A relativistic kinetic energy with a linear potential in three dimensions

(a) A particle in three dimensions has H = √(p² + M²) + V with M = 1 and V = r/4 (ħ = c = 1). Enclose its lowest energy E₀ with angular momentum ℓ = 2.
(b) As in (a), with ℓ = 3.

Bounds are rounded outwards (lower ones down, upper ones up), and Kato's constant is rounded down. Gaps and percentages come from the rounded numbers as printed.

(a) Writing ψ = r²Yf(r), with Y a spherical harmonic, makes f a radial function in 7 dimensions, on which |p| acts as it does there. As e^(−t|p|) preserves positivity, Barta's |p| ≥ (|p|φ)/φ holds for φ > 0. On the Poisson kernel b(b² + r²)^(−4), and on its integral over b, |p| acts as −∂/∂b. By Cauchy–Schwarz, √(p² + M²) ≥ k|p| + M√(1 − k²) for 0 ≤ k ≤ 1.

Kato's inequality has the constant 8/π > 5/2 here, so |p| ≥ (5/2)/r. With k = 3/5 and U = V + (3/5)((5/2)/r),
  r(U − 60/49) = r²/4 − 60r/49 + 3/2 = (1/4)(r − 120/49)² + 3/4802 ≥ 0
so E₀ ≥ 60/49 + 4/5 = 496/245 > 2.024.

φ = (9 + r²)^(−3) gives |p| ≥ 18/(9 + r²). With k = 4/5 and U = V + (4/5)(18/(9 + r²)),
  (r² + 9)(U − 387/250) = r³/4 − 387r²/250 + 9r/4 + 117/250 = (1/4)r(r − 16/5)² + (13/250)(r − 3)² + r/500 ≥ 0
so E₀ ≥ 387/250 + 3/5 = 537/250 = 2.148.

φ = (49/4 + r²)^(−4) gives |p| ≥ (49/2 − 2r²/7)/(49/4 + r²). With k = 4/5 and U = V + (4/5)((49/2 − 2r²/7)/(49/4 + r²)),
  (4r² + 49)(U − 311/200) = r³ − 2497r²/350 + 49r/4 + 441/200 = r(r − 18/5)² + (23/350)(r − 497/92)² + 1057/3680 ≥ 0
so E₀ ≥ 311/200 + 3/5 = 431/200 = 2.155.

Upper bound. The state f = e^(−a²r²/2) has ⟨H⟩ ≤ √(7a²/2 + 1) + 4/(5√π·a), by concavity of the root. That is least near a = 0.574, and a = 3/5 gives E₀ ≤ √226/10 + 4/(3√π) < 2.256.

So 2.155 ≤ E₀ ≤ 2.256, a gap of 8.2% of the height above M + min V (1.23). Numerically (uncertified) E₀ ≈ 2.2348. On the same scale the lower bounds 2.024, 2.148 and 2.155 miss it by 17%, 7.1% and 6.5%, and the upper by 1.7%.

(b) Writing ψ = r³Yf(r), with Y a spherical harmonic, makes f a radial function in 9 dimensions, on which |p| acts as it does there. On the Poisson kernel b(b² + r²)^(−5), and on its integral over b, |p| acts as −∂/∂b.

Kato's inequality has the constant 9π/8 > 7/2 here, so |p| ≥ (7/2)/r. With k = 4/5 and U = V + (4/5)((7/2)/r),
  r(U − 5/3) = r²/4 − 5r/3 + 14/5 = (1/4)(r − 10/3)² + 1/45 ≥ 0
so E₀ ≥ 5/3 + 3/5 = 34/15 > 2.266.

φ = (49/4 + r²)^(−4) gives |p| ≥ 28/(49/4 + r²). With k = 4/5 and U = V + (4/5)(28/(49/4 + r²)),
  (4r² + 49)(U − 357/200) = r³ − 357r²/50 + 49r/4 + 427/200 = r(r − 18/5)² + (3/50)(r − 71/12)² + 83/2400 ≥ 0
so E₀ ≥ 357/200 + 3/5 = 477/200 = 2.385.

φ = (16 + r²)^(−5) gives |p| ≥ (36 − r²/4)/(16 + r²). With k = 4/5 and U = V + (4/5)((36 − r²/4)/(16 + r²)),
  (r² + 16)(U − 9/5) = r³/4 − 2r² + 4r = (1/4)r(r − 4)² ≥ 0
so E₀ ≥ 9/5 + 3/5 = 12/5 = 2.4.

Upper bound. The state f = e^(−a²r²/2) has ⟨H⟩ ≤ √(9a²/2 + 1) + 32/(35√π·a), by concavity of the root. That is least near a = 0.563, and a = 3/5 gives E₀ ≤ √262/10 + 32/(21√π) < 2.479.

So 2.400 ≤ E₀ ≤ 2.479, a gap of 5.4% of the height above M + min V (1.46). Numerically (uncertified) E₀ ≈ 2.4550. On the same scale the lower bounds 2.266, 2.385 and 2.400 miss it by 13%, 4.8% and 3.8%, and the upper by 1.6%.